Density-matrix bounds for ClPO as O–P–Cl bends, (6e, 6o)

The model geometry is Cs, with these bond lengths in Å: P–O 1.48; P–Cl 2.08. Angle: Cl–P–O 110°. From there the angle O–P–Cl is set to θ = 90°, 105°, 120°, 135°, 150°, 165° and 180°. At each point H is the Coulomb Hamiltonian of 6 electrons in the 6 natural orbitals of a ¹A′ CASSCF/cc-pVDZ solution, with 17 inner orbitals (14 a′, 3 a″) kept full. This finite model is defined by its integrals in double precision, and its lower bounds say nothing about the continuum.

Orbitals at 105° (Cs labels; main atomic weights; outer means beyond the valence shells):
1 (a′): σ(P–O); O 2p 69%, P 3p 24%
2 (a′): O 2p
3 (a″): π(P–O); O 2p 71%, P 3p 26%
4 (a″): π*(P–O); P 3p 56%, O 2p 26%, non-valence 15%
5 (a′): partly outer O p
6 (a′): σ*(P–O); P 3p 42%, O 2p 16%, non-valence 22%

E(θ) is H's lowest singlet eigenvalue, in millihartree (mEh) from −875.115 hartree. The correlation energy will mean its depth below the restricted Hartree–Fock solution of H that is reached from Φ, the closed-shell determinant of these orbitals with most weight in that state. How do the lower bounds hold up along this path, and do MP2 or coupled cluster fall below them?

Energy bounds are rounded outwards (lower ones down, upper ones up), and MP2, CCSD and CCSD(T) energies towards E. The bounds' gaps, and the percentages that follow, come from the printed numbers.

⟨H⟩ is linear in the one- and two-electron density matrices (the moments), so its minimum under conditions that every state obeys is a lower bound, here certified in interval arithmetic. The minimizing moments are called the optimum. With annihilators a, occupations n = a†a and their total N, ⟨B†B⟩ ≥ 0 for any linear combination B of monomials aa (D), a†a† (Q) or a†a (G). For aaa (T1) or a†aa (T2), the three-electron terms cancel in ⟨B†B + BB†⟩ ≥ 0. The moments are spin-invariant, and obey the sum rules ⟨X(N − 6)⟩ = ⟨XS_z⟩ = 0 for X = 1 or a†a.

Full CI gives the trial state Ψ (¹A′), which is numerically exact, so the gaps below are the lower bounds' own slack.
θ | natural occupations | weight of Φ | correlation energy | E ≤
90° | 1.97 1.97 1.94 0.06 0.03 0.03 | 0.95 | 119 | −99.434
105° | 1.97 1.97 1.95 0.05 0.03 0.03 | 0.95 | 119 | −119.313
120° | 1.97 1.97 1.95 0.05 0.03 0.03 | 0.95 | 121 | −115.235
135° | 1.98 1.96 1.95 0.05 0.04 0.02 | 0.94 | 123 | −95.200
150° | 1.98 1.95 1.95 0.05 0.05 0.02 | 0.94 | 126 | −64.944
165° | 1.98 1.95 1.94 0.06 0.05 0.02 | 0.94 | 130 | −33.066
180° | 1.98 1.94 1.94 0.06 0.06 0.02 | 0.93 | 132 | −17.494

Lower bounds, with each gap as a share of the correlation energy:
θ | DQ | DQG | DQG+T1 | DQG+T1+T2
90° | −708 (511%) | −102.77 (2.8%) | −102.05 (2.2%) | −99.919 (0.41%)
105° | −735 (517%) | −122.61 (2.8%) | −121.92 (2.2%) | −119.814 (0.42%)
120° | −740 (516%) | −118.55 (2.7%) | −117.89 (2.2%) | −115.763 (0.44%)
135° | −729 (515%) | −98.64 (2.8%) | −97.98 (2.3%) | −95.777 (0.47%)
150° | −711 (513%) | −68.62 (2.9%) | −67.92 (2.4%) | −65.598 (0.52%)
165° | −695 (509%) | −36.99 (3.0%) | −36.29 (2.5%) | −33.814 (0.58%)
180° | −691 (510%) | −21.45 (3.0%) | −20.83 (2.5%) | −18.295 (0.61%)
mean seconds | 0.07 | 0.1 | 0.3 | 1.1

Next is the DQG optimum, uncertified. An eigenvalue is the least value of a condition's mean square over B with coefficients of norm 1 (– if above −10⁻⁵).
θ | DQG gap | largest difference from Ψ's occupations | T1 eigenvalue | T2 eigenvalue | gap closed by T1
90° | 3.336 | 0.0060 | −0.0022 | −0.0037 | 22%
105° | 3.297 | 0.0057 | −0.0021 | −0.0034 | 21%
120° | 3.315 | 0.0053 | −0.0019 | −0.0032 | 20%
135° | 3.44 | 0.0051 | −0.0018 | −0.0030 | 19%
150° | 3.676 | 0.0051 | −0.0020 | −0.0031 | 19%
165° | 3.924 | 0.0054 | −0.0020 | −0.0031 | 18%
180° | 3.956 | 0.0056 | −0.0014 | −0.0026 | 16%

At 105°, Ψ has the leading weights |222000⟩ 0.946, |220200⟩ 0.015, |211110⟩ 0.011 (digits are occupations of that point's natural orbitals, in order). The DQG optimum violates T1, for example on orbitals 3 [π(P–O)] and 4 [π*(P–O)]. For B = a₄↓a₄↑a₃↑ (braces are anticommutators), {B†, B} = n₃↑n₄↑n₄↓ + (1−n₃↑)(1−n₄↑)(1−n₄↓) = 1 − n₃↑ − n₄↑ − n₄↓ + n₃↑n₄↑ + n₃↑n₄↓ + n₄↑n₄↓ has the mean 0.0007 in Ψ, but −0.0005 in that optimum. Alone, this inequality gives E ≥ −122.59, closing 0.6% of the gap.

That optimum also violates T2, for example on orbitals 1 [σ(P–O)], 3 [π(P–O)] and 4 [π*(P–O)]. For B = a†₁↓a₄↑a₃↑, {B†, B} = (1−n₁↓)n₃↑n₄↑ + n₁↓(1−n₃↑)(1−n₄↑) = n₁↓ − n₁↓n₃↑ − n₁↓n₄↑ + n₃↑n₄↑ has the mean 0.0007 in Ψ, but −0.0006 in that optimum. Alone, this inequality gains next to nothing.

At 180°, where the DQG gap is largest in mEh, Ψ has the leading weights |222000⟩ 0.935, |211110⟩ 0.018, |202200⟩ 0.013. The DQG optimum violates T1, for example on orbitals 1 [σ(P–O)], 2 [π(P–O)], 4 [π*(P–O)] and 6 [σ*(P–O, P–Cl)]. Take B₁ = a₄↑a₁↓a₁↑, B₂ = a₆↑a₂↑a₁↓ and B₃ = a₄↑a₂↓a₂↑.
rounded mean of | Ψ | DQG
{B₁†, B₁} = n₁↑n₁↓n₄↑ + (1−n₁↑)(1−n₁↓)(1−n₄↑) = 1 − n₁↑ − n₁↓ − n₄↑ + n₁↑n₁↓ + n₁↑n₄↑ + n₁↓n₄↑ | 0.02643 | 0.02974
{B₂†, B₂} = n₁↓n₂↑n₆↑ + (1−n₁↓)(1−n₂↑)(1−n₆↑) | 0.00879 | 0.00834
{B₃†, B₃} = n₂↑n₂↓n₄↑ + (1−n₂↑)(1−n₂↓)(1−n₄↑) | 0.00069 | 0.00019
{B₁†, B₂} = −[n₁↓ + (1−n₁↓)]a†₁↑a†₄↑a₆↑a₂↑ = −a†₁↑a†₄↑a₆↑a₂↑ | −0.01416 | −0.01543
{B₁†, B₃} = [n₄↑ + (1−n₄↑)]a†₁↑a†₁↓a₂↓a₂↑ = a†₁↑a†₁↓a₂↓a₂↑ | 0.00217 | 0.00187
{B₂†, B₃} = −[n₂↑ + (1−n₂↑)]a†₁↓a†₆↑a₄↑a₂↓ = −a†₁↓a†₆↑a₄↑a₂↓ | −0.00109 | −0.00165
For B = B₁ + 2B₂ + 2B₃, the last column gives ⟨B†B + BB†⟩ = 0.02974 + 4×0.00834 + 4×0.00019 − 4×0.01543 + 4×0.00187 − 8×0.00165 = −0.00358, against 0.00767 in Ψ. Alone, this 3×3 block gives E ≥ −21.43, closing 0.5% of the gap.

That optimum also violates T2, for example on orbitals 1 [σ(P–O)], 4 [π*(P–O)] and 6 [σ*(P–O, P–Cl)]. For B = a†₄↓a₆↑a₁↑, {B†, B} = n₁↑(1−n₄↓)n₆↑ + (1−n₁↑)n₄↓(1−n₆↑) = n₄↓ − n₁↑n₄↓ + n₁↑n₆↑ − n₄↓n₆↑ has the mean 0.00057 in Ψ, but −0.00017 in that optimum. Alone, this inequality gains next to nothing.

MP2, CCSD (iterated from the CISD amplitudes) and CCSD(T) are floating-point values for the same H, on the restricted Hartree–Fock solution that Φ relaxes to. A value below a lower bound is marked with the first rung that shows it. Unmarked values lie above E.
θ | HOMO–LUMO gap (hartree) | MP2 | CCSD | CCSD(T)
90° | 0.81 | −102.0 < DQG+T1+T2 | −98.01 | −98.35
105° | 0.83 | −122.2 < DQG+T1 | −117.87 | −118.23
120° | 0.84 | −118.5 < DQG+T1 | −113.72 | −114.12
135° | 0.85 | −99.2 < DQG | −93.56 | −94.01
150° | 0.85 | −70.0 < DQG | −63.08 | −63.65
165° | 0.84 | −39.8 < DQG | −31.0 | −31.61
180° | 0.83 | −25.6 < DQG | −15.2 | −15.94
MP2 is below this H's exact energy at 90°, 105°, 120°, 135°, 150°, 165° and 180°, at 180° by at least −18.295 − (−25.6) = 7.305 mEh (5.5% of the correlation energy).

One point's lower bound and another's upper bound enclose E(180°) − E(105°), which the trial energies put at 101.819.
conditions | at least | at most | width over that
DQG | −21.45 − (−119.313) = 97.863 | −17.494 − (−122.61) = 105.116 | 7.1%
DQG+T1 | −20.83 − (−119.313) = 98.483 | −17.494 − (−121.92) = 104.426 | 5.8%
DQG+T1+T2 | −18.295 − (−119.313) = 101.018 | −17.494 − (−119.814) = 102.32 | 1.3%
DQG proves that 105° is the lowest of these points in this orbital space, whereas DQ cannot rule out 90°, 120°, 135°, 150°, 165° or 180°.